Lower bounds from smaller clusters, for an exciton on a neutral donor with hole mass 50 and electron mass 1 in a plane

Four point charges move in a continuous plane, with H = Σ pᵢ²/2mᵢ + Σᵢ<ⱼ qᵢqⱼ/rᵢⱼ and ħ = 1. Particles 1 to 4 have charges +1, +1, −1, −1 and masses ∞, 50, 1, 1. E is the bottom of the spectrum, with identical particles symmetric in space. Labels such as 13 name groups of particles. Bound E by splitting H.

Bounds are rounded outwards (lower ones down, upper ones up). Gaps, and percentages of them, come from the printed numbers.

If H is split into pieces, E is at least the sum of their ground energies. An attraction −g/r with kinetic energy νk²/2, where the momentum k is conjugate to the separation, has the ground energy −2g²/ν. An isolated pair has ν = 1/mᵢ + 1/mⱼ:
attracting pairs | g | ν | energy alone
13, 14 | 1 | 1 | −2
23, 24 | 1 | 1.02 | −1.961

Drop the repulsions (12, 34) and divide each particle's kinetic energy equally among its attractions. Rounded down, the pairs get ν₁₃ = ν₁₄ = 0.5; ν₂₃ = ν₂₄ = 0.51, so E ≥ −2[2 × 1/0.5 + 2 × 1/0.51] ≥ −15.844. Tuning the shares was found to gain under 1%.

Any combination Σcₙpₙ with cⱼ − cᵢ = 1 (and c₁ = 0) is conjugate to the separation of i and j. A semidefinite program picks
k₁₃ = 0.0856p₂ + p₃ + 0.0403p₄, ν₁₃ = 0.55
k₁₄ = 0.0856p₂ + 0.0403p₃ + p₄, ν₁₄ = 0.55
k₂₃ = −0.1035p₂ + 0.8965p₃ − 0.0445p₄, ν₂₃ = 0.556
k₂₄ = −0.1035p₂ − 0.0445p₃ + 0.8965p₄, ν₂₄ = 0.556
To three decimals, Σνk² is 0.02p₂² + 0.999p₃² + 0.999p₄², and twice the kinetic energy is 0.02p₂² + p₃² + p₄². Unrounded, the latter minus the former is positive semidefinite. So E ≥ −2[2 × 1/0.55 + 2 × 1/0.556] ≥ −14.467.

A triple can also keep part of a repulsion. Each takes a positive part of the kinetic form, which fixes its three ν (rounded here, with their shares of the isolated values; the rest of each is spent in triples that lack that pair). Its energy is at least inf (hφ)/φ for its Hamiltonian h and any φ > 0 (Barta). Here log φ is a polynomial of 255 terms in compactified distances, and Bernstein expansions verify the infimum. With optimized shares:
134: potential −0.41/r₁₃ − 0.41/r₁₄ + 0.5/r₃₄, with ν₁₃ = 0.2422 (24%), ν₁₄ = 0.2422 (24%), ν₃₄ = 0.3807 (19%). Its pair 13 alone would have −1.388, and the triple is above −1.4128.
234: potential −0.41/r₂₃ − 0.41/r₂₄ + 0.5/r₃₄, with ν₂₃ = 0.2449 (24%), ν₂₄ = 0.2449 (24%), ν₃₄ = 0.3017 (15%). Its pair 23 alone would have −1.373, and the triple is above −1.3991.
123 (and likewise 124): potential −0.59/r₁₃ − 0.59/r₂₃ + 0.5/r₁₂, with ν₁₃ = 0.5878 (59%), ν₂₃ = 0.5931 (58%), ν₁₂ < 0.0001. Its pair 13 alone would have −1.184, and the triple is above −1.8589.
So E ≥ −1.4128 − 1.3991 − 2 × 1.8589 ≥ −6.530.

From above, 200 correlated Gaussians give E ≤ −4.998, in ball arithmetic. Relative to that energy:
pieces | E ≥ | gap | seconds
pairs, equal shares | −15.844 | 217% | –
pairs, mixed momenta | −14.467 | 189% | 0.02
triples | −6.530 | 31% | 98
Thus −6.530 ≤ E ≤ −4.998, from the row for triples. Triples close 84% of the gap that pairs leave.

The rest is uncertified. The triples' own trial energies add up to −6.363, so up to about 11% of their gap comes from bounding them, and the rest from the splitting. In the Gaussian state the repulsion is 2.39 (12) and 2.16 (34), or 48% of the pairs' gap of 9.469. Each triple's mean in that state exceeds its bound. The last column is the loss, relative to |E|, of the best splitting without that triple and its copies.
triple | mean | excess, over all copies | loss without it
134 | −0.8345 | 0.5783 | 15%
234 | −0.8043 | 0.5948 | 15%
123 (×2) | −1.6796 | 0.3586 | 86%

The relaxations' optimal ⟨1/r⟩, beside the Gaussian state's:
pairs | coupling | pairs' optimum | triples' optimum | Gaussians
12 | +1 | dropped | 2.1 | 2.39
13, 14 | −1 | 7.27 | 3.9 | 3.66
23, 24 | −1 | 7.19 | 3.9 | 3.61
34 | +1 | dropped | 0.92 | 2.16